Lehmann's bounds on two ¹Σg⁺ levels of two electrons on charges 1, 3/2 and 1 (line, R = 2.5 bohr)

Two electrons move in the continuum around fixed point charges: X(1), X(2) and X(3) lie on a line in that order, with spacing R, where R = 2.5. In atomic units Ĥ = h₁ + h₂ + 1/r₁₂, with h = −∇²/2 − 1/r_X(1) − (3/2)/r_X(2) − 1/r_X(3). Energies omit the Coulomb energy among the centres, 2·(3/2)/2.5 + 1/5 = 1.4. The point group is D∞h, of whose rotations about the z axis only multiples of 45° are used to sort the states. In the sector ¹Σg⁺ (totally symmetric), the levels are E₀ ≤ E₁ ≤ …, with each multiplet counted once. Enclose the lowest few together.

Energy bounds are rounded outwards (lower ones and ρ down, upper ones up), and certified gaps are rounded up. The height above E₀ and its percentage come from the printed bounds.

The states of h below −0.28 are counted by the eigenvalues above 1 of its Birman–Schwinger kernel. Expanding that in 1518 Sturmians, with a bound on the rest, shows that eigenvalue number 32 is at most 0.971, so there are only 31: 6×σg + 5×σu + 4×πu + 2×πg + 2×δg + δu + φu. Gaussian orbitals |i⟩ approximate those, and 2×πu + 2×σg + πg + 2×σu + δg more allow for correlation. Bounds on their residuals prove h ≥ Σ eᵢ|i⟩⟨i| − 0.28(1 − P), where P projects on all 43. These are the main ones used below, with their radius about the centre of charge, their mean inverse distance from each kind of centre (which shows where they sit) and their e:

orbital | √⟨r²⟩ | ⟨1/r_X(1)⟩ | ⟨1/r_X(2)⟩ | e
1σg | 1.19 | 0.41 | 1.47 | −1.9344
1σu | 2.57 | 0.65 | 0.46 | −1.3022
2σg | 2.81 | 0.66 | 0.55 | −1.1577
3σg | 3.5 | 0.32 | 0.40 | −0.7101
4σg | 5.4 | 0.26 | 0.29 | −0.5137
5σg | 6.7 | 0.19 | 0.21 | −0.3867

Without repulsion a configuration has its bare energy, the sum of its e. A state with an electron outside P is only known to lie above −1.9344 − 0.28 = −2.2144, a ceiling on every bound from these orbitals. Bazley's projection restores part of the repulsion: by Cauchy–Schwarz, 1/r₁₂ is at least the operator that is (Q r₁₂ Q)⁻¹ on a set Q of configurations and 0 elsewhere, so that replacement lowers every level.

Alone in Q, a configuration is lifted by 1/⟨r₁₂⟩, which is less than its true ⟨1/r₁₂⟩, while the others stay at their bare energies. The lowest few are:

sector | configuration | bare | ⟨r₁₂⟩ | bare + 1/⟨r₁₂⟩ | ⟨1/r₁₂⟩
¹Σg⁺ | (1σg)² | −1.9344 − 1.9344 = −3.8688 | 1.501 | −3.20 | 0.916
¹Σg⁺ | 1σg 2σg | −1.9344 − 1.1577 = −3.0921 | 2.784 | −2.73 | 0.514
¹Σg⁺ | 1σg 3σg | −1.9344 − 0.7101 = −2.6445 | 3.422 | −2.35 | 0.377
¹Σg⁺ | (1σu)² | −1.3022 − 1.3022 = −2.6044 | 3.211 | −2.29 | 0.479
¹Σg⁺ | 1σg 4σg | −1.9344 − 0.5137 = −2.4481 | 5.229 | −2.26 | 0.267
¹Σg⁺ | 1σg 5σg | −1.9344 − 0.3867 = −2.3211 | 6.408 | −2.17 | 0.200
¹Σg⁺ | (2σg)² | −1.1577 − 1.1577 = −2.3154 | 3.475 | −2.03 | 0.462

That projection supplies a ρ ≤ Eₙ. Take the lowest n Ritz functions ψ of K correlated Gaussians, with upper bounds λ and residuals r = (Ĥ − λ)ψ. If their matrix of (Ĥ − x)(Ĥ − ρ) has k negative eigenvalues, then at least k levels lie between x and ρ, so Eₙ₋ₖ > x. That is Lehmann's bound. Even with half its kinetic energy, h is certified to stay above −3.3. So with T the electrons' kinetic energy and any s > 0, Ĥ + c ≥ (T + s)/2 for c = 6.6 + s/2. Dividing the product by Ĥ + c gives a weighted bound, in which (ρ + c)μ takes the place of ‖r‖² when x is near λ, for a certified μ ≥ 2⟨r|(T + s)⁻¹|r⟩. For comparison, "one by one" estimates the gap from applying that to single functions from the top down, each taking as its ρ the better of the result for the level above and Bazley's bound on it.

¹Σg⁺ has 8·9/2 (σg⊗σg) + 7·8/2 (σu⊗σu) + 6·7/2 (πu⊗πu) + 3·4/2 (πg⊗πg) + 3·4/2 (δg⊗δg) + 1·2/2 (δu⊗δu) + 1·2/2 (φu⊗φu) = 99 configurations. With Q made from the lowest orbitals:

orbitals | size of Q | E₀ ≥ | E₁ ≥ | E₂ ≥
1 | 1 | −3.2024 | −3.0921 | −2.6445
2 | 2 | −3.1990 | −3.0921 | −2.6445
3 | 4 | −3.1900 | −2.6739 | −2.6445
5 | 5 | −3.1864 | −2.6739 | −2.6445
8 | 9 | −3.1809 | −2.6728 | −2.4481
12 | 16 | −3.1770 | −2.6636 | −2.3465
18 | 29 | −3.1740 | −2.6623 | −2.3441
31 | 54 | −3.1714 | −2.6587 | −2.3439
37 | 75 | −3.1624 | −2.6552 | −2.3397
43 | 99 | −3.1448 | −2.6316 | −2.3381

Take n = 2, ρ = −2.339, s = 2 and c = 7.6. In brackets is each Ritz value's gap to its weighted lower bound, with both rounded outwards:

K | λ₀ | λ₁ | seconds
8 | −3.091 (0.474) | −2.571 (0.822) | 0.4
16 | −3.109 (0.083) | −2.595 (0.349) | 0.9
32 | −3.113 (0.014) | −2.603 (0.064) | 2.1
64 | −3.1141 (0.0017) | −2.6047 (0.0075) | 5.8
128 | −3.11427 (0.00016) | −2.60489 (0.00061) | 18
256 | −3.114285 (0.000016) | −2.604902 (0.000079) | 73

At K = 256, the certified gaps compare with the estimates from the matrix's diagonal alone:

level | ‖r‖²/(ρ − λ) | unweighted gap | μ(ρ + c)/(ρ − λ) | weighted gap | one by one
E₀ | 0.0255/0.775285 ≈ 0.033 | 0.034 | 2.28×10⁻⁶·5.261/0.775285 ≈ 1.5×10⁻⁵ | 0.000016 | 2.2×10⁻⁵
E₁ | 0.0291/0.265902 ≈ 0.11 | 0.12 | 3.97×10⁻⁶·5.261/0.265902 ≈ 7.9×10⁻⁵ | 0.000079 | 7.9×10⁻⁵

level | leading configurations (uncertified) | best enclosure | height above E₀
E₀ | (1σg)² 83%, 1σg 2σg 13% | [−3.114301, −3.114285] | —
E₁ | 1σg 2σg 74%, (1σg)² 10% | [−2.604981, −2.604902] | [0.509304, 0.509399] (±0.0093%)